Temple's bound for H₈⁷⁺ as a piece of the face-centred cubic lattice

Nuclei 1–8, each of charge 1, are fixed at (0,0,2), (0,1,1), (0,2,2), (1,1,0), (1,1,2), (2,0,0), (2,1,1) and (2,2,2), in units of 2.5/√2. An electron in ℝ³, at distances r₁, …, r₈ from them, has H = −½Δ − 1/r₁ − … − 1/r₈ in atomic units. We enclose its ground energy E from a trial function's mean ⟨H⟩ and variance σ².

Bounds are rounded outwards (lower ones down, upper ones up), and gaps come from the printed numbers. Each basis's ⟨H⟩ and Eckart's numerator are rounded up, and ρ and Eckart's denominator down.

The point group is C₁, and no two sites are equivalent. The distances, which the sums use unrounded, are
site | to 1 | to 2 | to 3 | to 4 | to 5 | to 6 | to 7 | to 8 | others' charge/distance, summed | ⟨H⟩ in its 1s orbital
1 | 0 | 2.5 | 3.54 | 4.33 | 2.5 | 5 | 4.33 | 5 | 1.94 | −2.42
2 | 2.5 | 0 | 2.5 | 2.5 | 2.5 | 4.33 | 3.54 | 4.33 | 2.34 | −2.81
3 | 3.54 | 2.5 | 0 | 4.33 | 2.5 | 6.12 | 4.33 | 3.54 | 1.99 | −2.47
4 | 4.33 | 2.5 | 4.33 | 0 | 3.54 | 2.5 | 2.5 | 4.33 | 2.18 | −2.65
5 | 2.5 | 2.5 | 2.5 | 3.54 | 0 | 4.33 | 2.5 | 2.5 | 2.51 | −2.97
6 | 5 | 4.33 | 6.12 | 2.5 | 4.33 | 0 | 2.5 | 5 | 1.83 | −2.31
7 | 4.33 | 3.54 | 4.33 | 2.5 | 2.5 | 2.5 | 0 | 2.5 | 2.34 | −2.81
8 | 5 | 4.33 | 3.54 | 4.33 | 2.5 | 5 | 2.5 | 0 | 1.94 | −2.42

If ρ is at most the next level, then ⟨(H−E)(H−ρ)⟩ ≥ 0, so E ≥ ⟨H⟩ − σ²/(ρ − ⟨H⟩) once ⟨H⟩ < ρ. Birman–Schwinger with N Sturmian shells on each of the 8 sites and a bounded tail certifies these floors under the first three levels:
N | lowest | second | third | time
2 | −5.58 | −5.57 | −5.57 | 40 ms
4 | −3.39 | −3.19 | −3.13 | 0.1 s
6 | −3.21 | −2.88 | −2.81 | 0.6 s
7 | −3.192 | −2.853 | −2.777 | 2.0 s
So take ρ = −2.86.

As a first trial function u, add up
−e^(−0.1r₁²) + 2e^(−0.8r₁²);
e^(−0.1r₂²) + 6e^(−0.8r₂²);
2e^(−0.8r₃²);
3e^(−0.8r₄²);
2e^(−0.1r₅²) + 10e^(−0.8r₅²);
e^(−0.8r₆²);
e^(−0.1r₇²) + 5e^(−0.8r₇²);
−e^(−0.1r₈²) + 2e^(−0.8r₈²).
With T = −½Δ and V = T − H, normalized u has ⟨T⟩ = 0.445, ⟨V⟩ = 3.477, ‖Tu‖² = 0.699, 2⟨Tu,Vu⟩ = 4.004 and ⟨V²⟩ = 13.051. So ⟨H⟩ is in [−3.032, −3.031] and σ² = ‖Hu‖² − ⟨H⟩² ≈ 0.699 − 4.004 + 13.051 − 9.189, from unrounded integrals, is at most 0.557, which gives E ≥ −3.032 − 0.557/0.171 ≥ −6.29.

Now give each site Gaussians with exponents 0.02×2.5ʲ, j = 0–31 for s, 1–10 for p, 1–6 for d and 2–4 for f; the interval integrals take 44 s. Temple uses the Ritz vector, and Lehmann's bound is Temple's maximized over the basis, which grows in j or in angular momentum, whichever gives the smaller σ². The split is the percentage of σ² within 0.12 of a site, from 0.12 to 1.2, and beyond 1.2 (uncertified).
basis | size | ⟨H⟩ | σ² ≤ | split | Temple | Lehmann | its gap/(−E)
s, j≤3 | 32 | −3.060 | 0.427 | 29/50/21 | −5.20 | −5.13 | 65%
s, j≤6 | 56 | −3.115 | 0.314 | 63/21/16 | −4.35 | −4.23 | 35%
s, j≤10 | 88 | −3.117 | 0.132 | 36/25/39 | −3.64 | −3.59 | 15%
sp, j≤10 | 328 | −3.173 | 0.0459 | 91/4/5 | −3.32 | −3.32 | 4.6%
sp, j≤15 | 368 | −3.1734 | 0.00849 | 53/18/29 | −3.201 | −3.199 | 0.81%
sp, j≤20 | 408 | −3.1734 | 0.00453 | 13/33/54 | −3.188 | −3.186 | 0.40%
spd, j≤20 | 648 | −3.17450 | 0.000835 | 55/20/25 | −3.1772 | −3.1769 | 0.076%
spd, j≤25 | 688 | −3.17450 | 0.000448 | 17/37/46 | −3.1760 | −3.1756 | 0.035%
spdf, j≤25 | 856 | −3.174547 | 9.51×10⁻⁵ | 53/22/25 | −3.17485 | −3.17481 | 0.0083%
spdf, j≤31 | 904 | −3.174547 | 5.26×10⁻⁵ | 14/40/46 | −3.17472 | −3.17468 | 0.0042%
In the last row Temple's bound is 5.26×10⁻⁵/0.315 ≈ 0.00017 under ⟨H⟩, and beats the Sturmian floor −3.192.

Raising the top exponent from 191 to 18626 divides σ² by 5.4 and lifts Temple's bound by 0.12, while the unrounded ⟨H⟩ moves by 8×10⁻⁶. A missing cusp costs variance in proportion to (charge × ψ)² at the site. The best ψ has |ψ| = 0.090 at {1}, |ψ| = 0.26 at {2}, |ψ| = 0.10 at {3}, |ψ| = 0.14 at {4}, |ψ| = 0.41 at {5}, |ψ| = 0.039 at {6}, |ψ| = 0.23 at {7} and |ψ| = 0.085 at {8}, which, counting every site, predicts shares of 2%, 20%, 3%, 6%, 50%, <1%, 16% and 2%; within 0.12 of the sites, the row sp, j≤10 has 2%, 20%, 3%, 6%, 51%, <1%, 15% and 2%.

Leaving out some of the 904 functions moves the two unrounded bounds as follows:
left out | ⟨H⟩ rises by | Lehmann falls by
j>10 | 8.2×10⁻⁶ | 0.12
exponents up to 0.05 | 2.4×10⁻⁷ | 6.2×10⁻⁶
p | 0.0020 | 0.031
d | 0.00035 | 0.0045
f | 4.7×10⁻⁵ | 0.00074
those on {1} | 0.00095 | 0.0078
those on {2} | 0.0061 | 0.026
those on {3} | 0.0012 | 0.0090
those on {4} | 0.0022 | 0.0081
those on {5} | 0.017 | 0.089
those on {6} | 0.00019 | 0.0015
those on {7} | 0.0057 | 0.011
those on {8} | 0.00084 | 0.0079

The second level's floor from N = 4, −3.19, is under E itself and can't serve as ρ. With ρ = −2.88 from N = 6, Temple's last gap would be 0.00018 in place of 0.00017. Lehmann's method with two levels under ρ = −2.78 gives E ≥ −3.17465. Its floor for the second level, with the second Ritz value, puts that level in [−2.82320, −2.82240], which is [0.35134, 0.35225] above E. By Eckart's inequality, at most (⟨H⟩ − E)/(ρ − E) ≤ 0.00011/0.314 ≤ 0.00036 of the last Ritz vector's squared norm lies outside the true state. Altogether −3.17465 ≤ E ≤ −3.174547.